Stability against breakup of a biexciton with hole mass 1 and electron masses 5 and 1.5 in a plane

Four point charges move in a continuous plane, with H = Σ pᵢ²/2mᵢ + Σᵢ<ⱼ qᵢqⱼ/rᵢⱼ and ħ = 1. Particles 1 to 4 have charges −1, −1, +1, +1 and masses 5, 1.5, 1, 1. E is the bottom of the spectrum, at zero total momentum, with identical particles symmetric in space. Labels such as 13 name groups of particles. Is there a bound state, and by how much?

All bounds are rounded outwards (lower ones down, upper ones up), with T and the required −V rounded up. Percentages come from the printed numbers and, except the first trial function's, are rounded down.

By the HVZ theorem the continuum starts at the lowest breakup into two fragments. A trial energy proves binding only against lower bounds on those. A fragment with no attraction counts as 0, and a pair with attraction −g/r and ν = 1/mᵢ + 1/mⱼ has −2g²/ν. Triples are bounded below by a verified local energy (Barta) or by their pairs. Upper bounds come from Gaussians or from their own breakups. Rounded outwards:
13, 14: g = 1, ν = 1.2, energy [−1.6667, −1.6666]
23, 24: g = 1, ν = 5/3, energy −1.2
123, 124: [−1.7292, −1.7174], at least 3.0% below its pair 13
134: [−1.8700, −1.8573], at least 11% below its pair 13
234: [−1.3510, −1.3397], at least 11% below its pair 23

The breakups, up to symmetry, are:
fragments | their charges | energy
13 + 24 | 0, 0 | [−2.8667, −2.8666]
134 + 2 | +1, −1 | [−1.8700, −1.8573]
123 + 4 | −1, +1 | [−1.7292, −1.7174]
234 + 1 | +1, −1 | [−1.3510, −1.3397]
12 + 34 | −2, +2 | 0
The lowest is 13 + 24.

A first trial function is exp(−Σ aᵢⱼrᵢⱼ²), with a₁₃ = a₁₄ = 0.49, a₂₃ = a₂₄ = 0.23 and the rest zero. Its kinetic energy is Σaν ≈ (2 × 0.49 × 1.2 + 2 × 0.23 × 5/3) ≈ 1.94. Each ⟨1/r⟩ is √(2π/Ω), where Ω is the pair's resistance in a network of conductances aᵢⱼ: Ω₁₂ = 3.194, Ω₁₃ = Ω₁₄ = 1.715, Ω₂₃ = Ω₂₄ = 2.868, Ω₃₄ = 2.778. The potential energy is 1.403 − 2 × 1.914 − 2 × 1.480 + 1.504 ≈ −3.88. The total, about −1.94, is 32% short of −2.8667.

Sums of such Gaussians, symmetrized and with every aᵢⱼ locally optimized as a random search adds terms, under a growing cap on their widths, give in ball arithmetic the upper bounds U. Margins are relative, and rounded down.
Gaussians | U | margin below −2.8667 | seconds
1 | −2.33 | −18.8% | 0.01
3 | −2.86 | −0.234% | 0.06
8 | −3.09 | 7.78% | 0.2
20 | −3.1651 | 10.4% | 0.7
60 | −3.1787 | 10.8% | 1.9
200 | −3.1799 | 10.9% | 8.2

U first passes −2.8667 with eight Gaussians. The system is bound, by at least 0.313. A separate splitting of H into triples gives E ≥ −3.940, so the binding energy is at most 1.08.

In the last trial state (⟨1/r⟩ is rounded so as to raise the energy, and ⟨r⟩ is uncertified):
pairs | qᵢqⱼ | ⟨1/r⟩ | ⟨r⟩ | ⟨r⟩ of the pair alone
12 | +1 | 1.2714 | 1.16 | –
13, 14 | −1 | 2.5182 | 0.853 | 0.600
23, 24 | −1 | 1.9329 | 1.02 | 0.833
34 | +1 | 1.2713 | 1.24 | –
Its potential energy is thus V ≤ −6.3595, and its kinetic energy is found to be T ≤ 1.6737/m₁ + 0.86268/m₂ + 1.1351/m₃ + 1.1351/m₄. For other masses the same state, best dilated, gives E ≤ −V²/(4T). That proves binding if it's below each breakup whose fragments don't have opposite charges, since a 1/r tail binds any that do. For example:
change | T | E ≤ | those breakups ≥ | verdict
m₁ × 0.8 | 3.2638 | −3.097 | −2.800 (13 + 24) | bound
m₁ × 1.25 | 3.1132 | −3.247 | −2.925 (13 + 24) | bound
m₂ × 0.8 | 3.3239 | −3.041 | −2.758 (13 + 24) | bound
m₂ × 1.25 | 3.0651 | −3.298 | −2.972 (13 + 24) | bound
m₃ × 0.8 | 3.4639 | −2.918 | −2.711 (14 + 23) | bound
m₃ × 1.25 | 2.9531 | −3.423 | −3.200 (13 + 24) | bound
m₃ and m₄ × 0.8 | 3.7477 | −2.697 | −2.423 (13 + 24) | bound
m₃ and m₄ × 1.25 | 2.7261 | −3.708 | −3.364 (13 + 24) | bound
At the original masses it's enough that −V ≥ 6.0387 > √(4 × 3.1801 × 2.8667). The repulsions add up to at most 2.543 and can only raise thresholds, so they could all be 12% stronger.